Effective mass along ∇x from the ground state's density, in an orthorhombic lattice with space group P222

In the infinite continuum, H = −∇² + (∇²√ρ)/√ρ has ground state √ρ, where

ρ = 1 + 0.25 C₁ − 0.15 C₂ − 0.4 C₃ + 0.8 C₄
C₁ = cos z
C₂ = cos x
C₃ = cos y
C₄ = sin x sin y sin z

The coordinates are the phases of the reciprocal basis vectors, in which ∇² = ∂x² + 1.5∂y² + 0.5∂z². For small k along ∇x the lowest band is φ|k|². Bound φ = m/m*, which is also a mean-field condensate's superfluid fraction at this density.

Bounds and percentage ranges are rounded outwards (lower limits down, upper ones up). Percentages come from the printed numbers.

For periodic u, the state √ρ exp(iκ(x + u)) has energy κ²J, where J = ⟨ρ|∇(x + u)|²⟩ is a mean over the cell. The best u is exact to order κ², so φ = min J. Subdividing the cell proves 0.04 ≤ ρ ≤ 1.96, so φ ≥ 0.04. By Cauchy–Schwarz, any conserved current also gives a lower bound. A uniform one gives φ ≥ 1/⟨1/ρ⟩ ≥ 0.70, and straight streamlines (Leggett) the mean of each line's harmonic mean, φ ≥ 0.88. At fixed x, ρ averages to 1 − 0.15 cos x, so the best u(x) gives the harmonic mean of that, φ ≤ 0.989.

Any u has a residual r = ∇·ρ∇(x + u), and correcting it would lower J by exactly ⟨r (−∇·ρ∇)⁻¹ r⟩. Replacing ρ there by its extremes puts the minimum between J − R/0.04 and J − R/1.96, where R = ⟨r (−∇²)⁻¹ r⟩. These twelve waves are needed, with −∇²f = tf:

wave | t | mean square
f₁ = sin x | 1 | 1/2
f₂ = cos x sin y sin z | 3 | 1/8
f₃ = sin x cos z | 1.5 | 1/4
f₄ = sin y sin z | 2 | 1/4
f₅ = sin x cos y | 2.5 | 1/4
f₆ = sin 2x | 4 | 1/2
f₇ = cos x sin y sin 2z | 4.5 | 1/8
f₈ = cos 2x sin y sin z | 6 | 1/8
f₉ = sin 2x cos 2z | 6 | 1/4
f₁₀ = cos x sin 2y sin z | 7.5 | 1/8
f₁₁ = sin 2x cos 2y | 10 | 1/4
f₁₂ = sin 2x cos 2y cos 2z | 12 | 1/8

∇x·∇C₁ = 0, ∇x·∇C₂ = −f₁, ∇x·∇C₃ = 0 and ∇x·∇C₄ = f₂. So u = 0 has r = 0.15 f₁ + 0.8 f₂ and R = 0.15²×(1/2)/1 + 0.8²×(1/8)/3 ≈ 0.03792, giving 0.052 ≤ φ ≤ 0.981, which gains nothing from below. Next vary u in f₁ and f₂.

−∇·(C₁∇f₁) = f₃
−∇·(C₂∇f₁) = f₆
−∇·(C₃∇f₁) = f₅
−∇·(C₄∇f₁) = −f₈
−∇·(C₁∇f₂) = (7/4) f₇
−∇·(C₂∇f₂) = f₄ + 2 f₈
−∇·(C₃∇f₂) = (9/4) f₁₀
−∇·(C₄∇f₂) = (1/4) f₆ − (3/8) f₉ − (5/8) f₁₁ + (3/4) f₁₂

With coefficients c₁ and c₂, J = 1 − 0.15 c₁ − 0.2 c₂ + 0.5 c₁² + 0.375 c₂². Near its minimum, u = 0.15 f₁ + 0.27 f₂ has J ≈ 0.962 and
r = −0.01 f₂ − 0.0375 f₃ + 0.0405 f₄ + 0.06 f₅ − 0.0315 f₆ − 0.118125 f₇ + 0.201 f₈ + 0.081 f₉ + 0.243 f₁₀ + 0.135 f₁₁ − 0.162 f₁₂.
Then R ≈ 0.00414 (its largest parts being 24% from f₁₀, 20% from f₈ and 11% from f₁₁), so 0.85 ≤ φ ≤ 0.96. The best u has the symmetry of ∇x·∇ρ, and all such waves up to a cutoff give:

symmetrized waves in u | J ≤ | φ ≥ | φ ≤ | width/(1 − φ) | time
7 with t ≤ 3 | 0.962 | 0.875 | 0.960 | 194% | 1 ms
18 with t ≤ 6 | 0.960 | 0.905 | 0.959 | 123% | 1 ms
43 with t ≤ 10.5 | 0.958 | 0.942 | 0.957 | 34% | 1 ms
95 with t ≤ 18 | 0.9566 | 0.9521 | 0.9565 | 10% | 17 ms
216 with t ≤ 31.5 | 0.9563 | 0.9551 | 0.9563 | 2.7% | 26 ms
476 with t ≤ 54 | 0.95622 | 0.95605 | 0.95622 | 0.39% | 50 ms

So 1.04578 ≤ m*/m ≤ 1.04598. The table's percentages take 1 − φ as 0.04378. Second order in ρ − 1 gives 1 − 0.03792, which is provably too high, by 13% to 14% of 1 − φ. Along ∇y, φ lies in [0.8567, 0.8578], so that direction is heavier. Along ∇z, φ lies in [0.9503, 0.9505], so that direction is heavier.

Changing the modulation gives:

ρ | second order | certified φ
1 + 0.125 C₁ − 0.075 C₂ − 0.2 C₃ + 0.4 C₄ | 0.9905 | [0.9902, 0.9903]
1 − 0.15 C₂ − 0.4 C₃ + 0.8 C₄ | 0.9621 | [0.9574, 0.9575]
1 + 0.25 C₁ − 0.4 C₃ + 0.8 C₄ | 0.9733 | [0.9695, 0.9697]
1 + 0.25 C₁ − 0.15 C₂ + 0.8 C₄ | 0.9621 | [0.9586, 0.9587]
1 + 0.25 C₁ − 0.15 C₂ − 0.4 C₃ | 0.9888 | [0.9879, 0.9880]